Li₃He¹⁰⁺ as a chain with a short middle bond: a lower bound from the local energy, built term by term

An electron moves around these fixed nuclei, with positions (x, y, z) in bohr:
  1: charge 2 at (0, 0, −2.18)
  2: charge 3 at (0, 0, −0.88)
  3: charge 3 at (0, 0, 0.12)
  4: charge 3 at (0, 0, 1.42)
E is the ground-state energy. In atomic units, without the constant repulsion between the nuclei, H = −∇²/2 + V, where V is the sum over the nuclei of −(charge)/(distance from the nucleus). Write Δ for ∇².
A variational calculation with many Gaussians gives E ≈ −11.15 (computed). The task is to prove a lower bound without a basis set.

Terms that are alike share a coefficient, and are written as sums:
  Σ is over all the nuclei
  Σ_A is over nucleus 1
  Σ_B is over nucleus 2
  Σ_C is over nucleus 3
  Σ_D is over nucleus 4
  Σ_K is over the pair (2, 3), 1.0 apart
  Σ_L is over the pair (1, 2), 1.3 apart
  Σ_M is over the pair (3, 4), 1.3 apart
Inside a sum, a is the electron's distance from the first nucleus and b from the second. So |∇a| = 1 and Δa = 2/a, and c = ∇a·∇b is the cosine of the angle between the directions to the two nuclei. Also r² = x² + y² + z².

The local energy of φ = exp(−S) is
  W = Hφ/φ = V + ΔS/2 − |∇S|²/2.
For any state ψ, integration by parts gives ⟨ψ|H − W|ψ⟩ = ∫|∇ψ − ψ∇φ/φ|²/2 ≥ 0, so E ≥ inf W (Barta's inequality). Here S must be finite inside the region. It may have cusps, but no kink across a surface, which would add a delta function to W. W is concave in the coefficients of S, so optimizing them is a convex problem with one constraint for each configuration, and only a few constraints are active. Adding a multiple of f to S changes W at the rate Δf/2 − ∇S·∇f. It can raise the best bound by at most its coefficient times the sum of these rates, weighted by the active constraints' Lagrange multipliers. Limits are for ε → 0⁺. Where W diverges, the constraint is that its leading coefficient is not negative, and the rates are those of that coefficient. The rates use the printed coefficients. Multipliers and optimized values are only computed. The multipliers add up to 1, apart from those where W diverges, and negligible ones are left out. “Proved” means that W ≥ the bound was verified for all configurations by interval arithmetic on boxes, with 1/r as a coordinate far away, and with each pole bounded through its coefficient. Proved bounds are rounded down, and the gaps and their percentages come from the bounds and E as printed.

Start with S = α Σ_A(a) + β Σ_B(a) + γ Σ_C(a) + δ Σ_D(a), a product of orbitals on all the nuclei. W's poles at the nuclei must not be negative, so α ≥ 2, β ≥ 3, γ ≥ 3 and δ ≥ 3. But far away all the ∇a are parallel, so |∇S|² tends to at least 121, and the best bound is only −121/2. S needs each cusp only near its own nucleus.

Each new term comes from a scan of simple ones, with additive constants sized from the variational calculation. Every candidate in turn is added, with all the coefficients roughly optimized, and one is picked by how close its bound comes to the computed E, with a penalty for a long formula. The other candidates shown are sampled afterwards, favouring those that gain, but leaving out any that beat it or nearly tie. Pairs of the candidates shown are tried too, though some may be skipped. A pair is kept only if it looks clearly better than those tried that include the term picked and have no tiny coefficient. The search also tries dropping a term that it added earlier. These tries are reported only when they are adopted.

Round 1. About 350 candidates are tried for a term ηf, including these:
  f = ln(Σ(exp(−2.5a))), for which, with m for the sum, ∇m = Σ((−2.5 exp(−2.5a))∇a), Δm = Σ((6.25 − 5/a) exp(−2.5a)) and Δf = Δm/m − |∇m|²/m².
  f = Σ_L(ab/(0.1 + a + b)), Δf = Σ_L(2a/(b(0.1 + a + b)) + 2b/(a(0.1 + a + b)) + 2c/(0.1 + a + b) − 2a(2 + c)/(0.1 + a + b)² − 2b(2 + c)/(0.1 + a + b)² + 4ab(1 + c)/(0.1 + a + b)³).
  f = Σ_B(ln(0.5 + a²)), Δf = Σ_B(6/(0.5 + a²) − 4a²/(0.5 + a²)²).
  f = Σ_K((a − b)³), Δf = Σ_K(−6a²/b + 30a + 6b²/a − 30b − 12ac + 12bc).
  f = Σ_M(ab/(0.1 + a + b)), Δf = Σ_M(2a/(b(0.1 + a + b)) + 2b/(a(0.1 + a + b)) + 2c/(0.1 + a + b) − 2a(2 + c)/(0.1 + a + b)² − 2b(2 + c)/(0.1 + a + b)² + 4ab(1 + c)/(0.1 + a + b)³).
  f = Σ_B(1/(0.05 + a²)), Δf = Σ_B(8a²/(0.05 + a²)³ − 6/(0.05 + a²)²).
With all the coefficients optimized again:
  f | best η | bound
  ln(Σ(exp(−2.5a))) | −1.2 | −11.5
  Σ_L(ab/(0.1 + a + b)) | 11 | −32.2
  Σ_B(ln(0.5 + a²)) | no gain (meaning under about 1% of what is left to gain)
  Σ_K((a − b)³) | no gain
  Σ_M(ab/(0.1 + a + b)) | 9.9 | −27.5
  Σ_B(1/(0.05 + a²)) | no gain
Keep ln(Σ(exp(−2.5a))), so that S = α Σ_A(a) + β Σ_B(a) + γ Σ_C(a) + δ Σ_D(a) + η ln(Σ(exp(−2.5a))).
With η = −1.24, δ = 0.3, γ = 0.25, β = 0.3 and α = 0.184, E ≥ −11.55 is proved, which leaves a gap of 0.40 to the computed E.
At the optimum, the active constraints are:
  (1) (0.36, 0, 0.08), 0.36 from nucleus 3: multiplier 0.91
  (2) (0, 0, −1), 0.12 from nucleus 2: multiplier 0.06
  (3) (0, 0, 0.18), 0.060 from nucleus 3: multiplier 0.03

Round 2. About 330 candidates are tried for a term ζf, including these:
  f = Σ_M(ln(0.5 + ab)), Δf = Σ_M(2a/(b(0.5 + ab)) + 2b/(a(0.5 + ab)) + 2c/(0.5 + ab) − a²/(0.5 + ab)² − b²/(0.5 + ab)² − 2abc/(0.5 + ab)²).
  f = Σ_L(ln(a² + b²)), Δf = Σ_L(12/(a² + b²) − 4a²/(a² + b²)² − 4b²/(a² + b²)² − 8abc/(a² + b²)²).
  f = ln(Σ_A(exp(−2.5a)) + Σ_B(exp(−2.5a)) + Σ_C(exp(−2.5a)) + 0.5 Σ_D(exp(−2.5a))).
  f = ln(Σ_A(exp(−6a)) + Σ_B(exp(−6a)) + 30 Σ_C(exp(−6a)) + Σ_D(exp(−6a))).
  f = Σ_K(ln(0.5 + ab)), Δf = Σ_K(2a/(b(0.5 + ab)) + 2b/(a(0.5 + ab)) + 2c/(0.5 + ab) − a²/(0.5 + ab)² − b²/(0.5 + ab)² − 2abc/(0.5 + ab)²).
With all the coefficients optimized again:
  f | rates at (1), (2), (3) | weighted sum | best ζ | bound
  Σ_M(ln(0.5 + ab)) | −1.2, −3.2, 26 | −0.50 | −0.085 | −11.51
  Σ_L(ln(a² + b²)) | −0.457, 8.23, −2.95 | −0.011 | no gain
  ln(Σ_A(exp(−2.5a)) + Σ_B(exp(−2.5a)) + Σ_C(exp(−2.5a)) + 0.5 Σ_D(exp(−2.5a))) | 1.46, −10.2, −29.7 | −0.17 | −1.8 | −11.39
  ln(Σ_A(exp(−6a)) + Σ_B(exp(−6a)) + 30 Σ_C(exp(−6a)) + Σ_D(exp(−6a))) | 1.8, −26, −80 | −2.3 | −0.035 | −11.46
  Σ_K(ln(0.5 + ab)) | −1.07, 7.93, 24.8 | 0.25 | 0.067 | −11.53
Keep ln(Σ_A(exp(−2.5a)) + Σ_B(exp(−2.5a)) + Σ_C(exp(−2.5a)) + 0.5 Σ_D(exp(−2.5a))), so that S = α Σ_A(a) + β Σ_B(a) + γ Σ_C(a) + δ Σ_D(a) + η ln(Σ(exp(−2.5a))) + ζ ln(Σ_A(exp(−2.5a)) + Σ_B(exp(−2.5a)) + Σ_C(exp(−2.5a)) + 0.5 Σ_D(exp(−2.5a))).
With ζ = −1.8, η = 0.575, δ = 0.33, γ = 0.21, β = 0.31 and α = 0.227, E ≥ −11.4 is proved, which leaves a gap of 0.25.

Round 3. About 330 candidates are tried for a term κf, including these:
  f = Σ_L(b/(0.5 + a)), Δf = Σ_L(2/(b(0.5 + a)) − 2b/(a(0.5 + a)²) − 2c/(0.5 + a)² + 2b/(0.5 + a)³).
  f = ln(0.2 Σ_A(exp(−2.5a)) + Σ_B(exp(−2.5a)) + Σ_C(exp(−2.5a)) + Σ_D(exp(−2.5a))).
  f = ln(Σ(1/(0.2 + a)⁴)), for which, with m for the sum, ∇m = Σ((−4/(0.2 + a)⁵)∇a), Δm = Σ(20/(0.2 + a)⁶ − 8/(a(0.2 + a)⁵)) and Δf = Δm/m − |∇m|²/m².
  f = ln(0.03 Σ_A(exp(−3a)) + Σ_B(exp(−3a)) + Σ_C(exp(−3a)) + Σ_D(exp(−3a))).
  f = ln(30 Σ_A(exp(−3a)) + Σ_B(exp(−3a)) + Σ_C(exp(−3a)) + Σ_D(exp(−3a))).
With all the coefficients optimized again:
  f | best κ | bound
  Σ_L(b/(0.5 + a)) | 0.21 | −11.380
  ln(0.2 Σ_A(exp(−2.5a)) + Σ_B(exp(−2.5a)) + Σ_C(exp(−2.5a)) + Σ_D(exp(−2.5a))) | −1.5 | −11.337
  ln(Σ(1/(0.2 + a)⁴)) | −0.0031 | −11.381
  ln(0.03 Σ_A(exp(−3a)) + Σ_B(exp(−3a)) + Σ_C(exp(−3a)) + Σ_D(exp(−3a))) | no gain
  ln(30 Σ_A(exp(−3a)) + Σ_B(exp(−3a)) + Σ_C(exp(−3a)) + Σ_D(exp(−3a))) | 0.14 | −11.322
Keep ln(30 Σ_A(exp(−3a)) + Σ_B(exp(−3a)) + Σ_C(exp(−3a)) + Σ_D(exp(−3a))), so that S = α Σ_A(a) + β Σ_B(a) + γ Σ_C(a) + δ Σ_D(a) + η ln(Σ(exp(−2.5a))) + ζ ln(Σ_A(exp(−2.5a)) + Σ_B(exp(−2.5a)) + Σ_C(exp(−2.5a)) + 0.5 Σ_D(exp(−2.5a))) + κ ln(30 Σ_A(exp(−3a)) + Σ_B(exp(−3a)) + Σ_C(exp(−3a)) + Σ_D(exp(−3a))).
With κ = 0.14, ζ = −1.94, η = 0.54, δ = 0.36, γ = 0.193, β = 0.134 and α = 0.398, E ≥ −11.329 is proved, which leaves a gap of 0.18.
At the optimum, the active constraints are:
  (1) (0.34, 0, 0.11), 0.34 from nucleus 3: multiplier 0.44
  (2) (0.22, 0, −0.31), 0.48 from nucleus 3: multiplier 0.34
  (3) (0, 0, −1.18), 0.30 from nucleus 2: multiplier 0.09
  (4) (0, 0, 1.71), 0.29 from nucleus 4: multiplier 0.07
  (5) (0.45, 0, 0.63), 0.68 from nucleus 3: multiplier 0.06
  (6) (ε, 0, 0.12), on nucleus 3: εW → γ − 2.22η − 2.26ζ − 2.73κ − 3 (to three digits), multiplier 0.32

Round 4. About 320 candidates are tried for a term νf, including these:
  f = z²/(0.5 + r²)², Δf = 2/(0.5 + r²)² − 28z²/(0.5 + r²)³ + 24r²z²/(0.5 + r²)⁴.
  f = ln(Σ_A(exp(−2.5a)) + 0.2 Σ_B(exp(−2.5a)) + Σ_C(exp(−2.5a)) + Σ_D(exp(−2.5a))).
  f = ln(Σ_A(exp(−3a)) + Σ_B(exp(−3a)) + 10 Σ_C(exp(−3a)) + Σ_D(exp(−3a))).
  f = z²/(0.05 + r²)², Δf = 2/(0.05 + r²)² − 28z²/(0.05 + r²)³ + 24r²z²/(0.05 + r²)⁴.
With all the coefficients optimized again:
  f | rates at (1), (2), (3), (4), (5), (6) | weighted sum | best ν | bound
  z²/(0.5 + r²)² | 1.9, −1.6, 0.17, 0.67, −0.78, 0 | 0.31 | no gain
  ln(Σ_A(exp(−2.5a)) + 0.2 Σ_B(exp(−2.5a)) + Σ_C(exp(−2.5a)) + Σ_D(exp(−2.5a))) | 0.81, −1.2, −0.13, 2.1, 2.9, −2.4 | −0.51 | −0.10 | −11.296
  ln(Σ_A(exp(−3a)) + Σ_B(exp(−3a)) + 10 Σ_C(exp(−3a)) + Σ_D(exp(−3a))) | 0.60, −2.2, 1.9, 3.6, 4.9, −3.0 | −0.73 | −0.092 | −11.279
  z²/(0.05 + r²)² | 26, −23, 2.6, 1.4, 5.5, 0 | 4.3 | no gain
Keep ln(Σ_A(exp(−3a)) + Σ_B(exp(−3a)) + 10 Σ_C(exp(−3a)) + Σ_D(exp(−3a))), so that S = α Σ_A(a) + β Σ_B(a) + γ Σ_C(a) + δ Σ_D(a) + η ln(Σ(exp(−2.5a))) + ζ ln(Σ_A(exp(−2.5a)) + Σ_B(exp(−2.5a)) + Σ_C(exp(−2.5a)) + 0.5 Σ_D(exp(−2.5a))) + κ ln(30 Σ_A(exp(−3a)) + Σ_B(exp(−3a)) + Σ_C(exp(−3a)) + Σ_D(exp(−3a))) + ν ln(Σ_A(exp(−3a)) + Σ_B(exp(−3a)) + 10 Σ_C(exp(−3a)) + Σ_D(exp(−3a))).
With ν = −0.09, κ = 0.13, ζ = −1.8, η = 0.484, δ = 0.37, γ = 0.09, β = 0.125 and α = 0.41, E ≥ −11.285 is proved, which leaves a gap of 0.14.
At the optimum, the active constraints are:
  (1) (0.35, 0, 0.08), 0.35 from nucleus 3: multiplier 0.48
  (2) (0.38, 0, −1.03), 0.41 from nucleus 2: multiplier 0.24
  (3) (0.22, 0, −0.69), 0.29 from nucleus 2: multiplier 0.11
  (4) (0.45, 0, 0.63), 0.68 from nucleus 3: multiplier 0.09
  (5) (0.24, 0, −0.33), 0.51 from nucleus 3: multiplier 0.08
  (6) (ε, 0, 0.12), on nucleus 3: εW → γ − 2.22η − 2.26ζ − 2.73κ − 2.98ν − 3 (to three digits), multiplier 0.54

Round 5. About 310 candidates are tried for a term τf, including these:
  f = Σ_A(1/(0.2 + a²)), Δf = Σ_A(8a²/(0.2 + a²)³ − 6/(0.2 + a²)²).
  f = ln(0.03 Σ_A(exp(−2.5a)) + Σ_B(exp(−2.5a)) + Σ_C(exp(−2.5a)) + Σ_D(exp(−2.5a))).
  f = ln(0.05 + r²), Δf = 6/(0.05 + r²) − 4r²/(0.05 + r²)².
  f = Σ_A(1/(0.05 + a²)), Δf = Σ_A(8a²/(0.05 + a²)³ − 6/(0.05 + a²)²).
The rates are left out, because not all their weighted sums are reliable.
With all the coefficients optimized again:
  f | best τ | bound
  Σ_A(1/(0.2 + a²)) | 0.044 | −11.276
  ln(0.03 Σ_A(exp(−2.5a)) + Σ_B(exp(−2.5a)) + Σ_C(exp(−2.5a)) + Σ_D(exp(−2.5a))) | −0.97 | −11.230
  ln(0.05 + r²) | −0.0048 | −11.270
  Σ_A(1/(0.05 + a²)) | 0.027 | −11.276
Keep ln(0.03 Σ_A(exp(−2.5a)) + Σ_B(exp(−2.5a)) + Σ_C(exp(−2.5a)) + Σ_D(exp(−2.5a))), so that S = α Σ_A(a) + β Σ_B(a) + γ Σ_C(a) + δ Σ_D(a) + η ln(Σ(exp(−2.5a))) + ζ ln(Σ_A(exp(−2.5a)) + Σ_B(exp(−2.5a)) + Σ_C(exp(−2.5a)) + 0.5 Σ_D(exp(−2.5a))) + κ ln(30 Σ_A(exp(−3a)) + Σ_B(exp(−3a)) + Σ_C(exp(−3a)) + Σ_D(exp(−3a))) + ν ln(Σ_A(exp(−3a)) + Σ_B(exp(−3a)) + 10 Σ_C(exp(−3a)) + Σ_D(exp(−3a))) + τ ln(0.03 Σ_A(exp(−2.5a)) + Σ_B(exp(−2.5a)) + Σ_C(exp(−2.5a)) + Σ_D(exp(−2.5a))).
With τ = −0.97, ν = −0.14, κ = 0.06, ζ = −1.6, η = 1.414, δ = 0.34, γ = 0.1073, β = 0.1814 and α = 0.334, E ≥ −11.233 is proved, which leaves a gap of 0.083.

In all, S = 0.334 Σ_A(a) + 0.1814 Σ_B(a) + 0.1073 Σ_C(a) + 0.34 Σ_D(a) + 1.414 ln(Σ(exp(−2.5a))) − 1.6 ln(Σ_A(exp(−2.5a)) + Σ_B(exp(−2.5a)) + Σ_C(exp(−2.5a)) + 0.5 Σ_D(exp(−2.5a))) + 0.06 ln(30 Σ_A(exp(−3a)) + Σ_B(exp(−3a)) + Σ_C(exp(−3a)) + Σ_D(exp(−3a))) − 0.14 ln(Σ_A(exp(−3a)) + Σ_B(exp(−3a)) + 10 Σ_C(exp(−3a)) + Σ_D(exp(−3a))) − 0.97 ln(0.03 Σ_A(exp(−2.5a)) + Σ_B(exp(−2.5a)) + Σ_C(exp(−2.5a)) + Σ_D(exp(−2.5a)))
gives E ≥ −11.233. The gap is 0.74% of the binding energy, −E.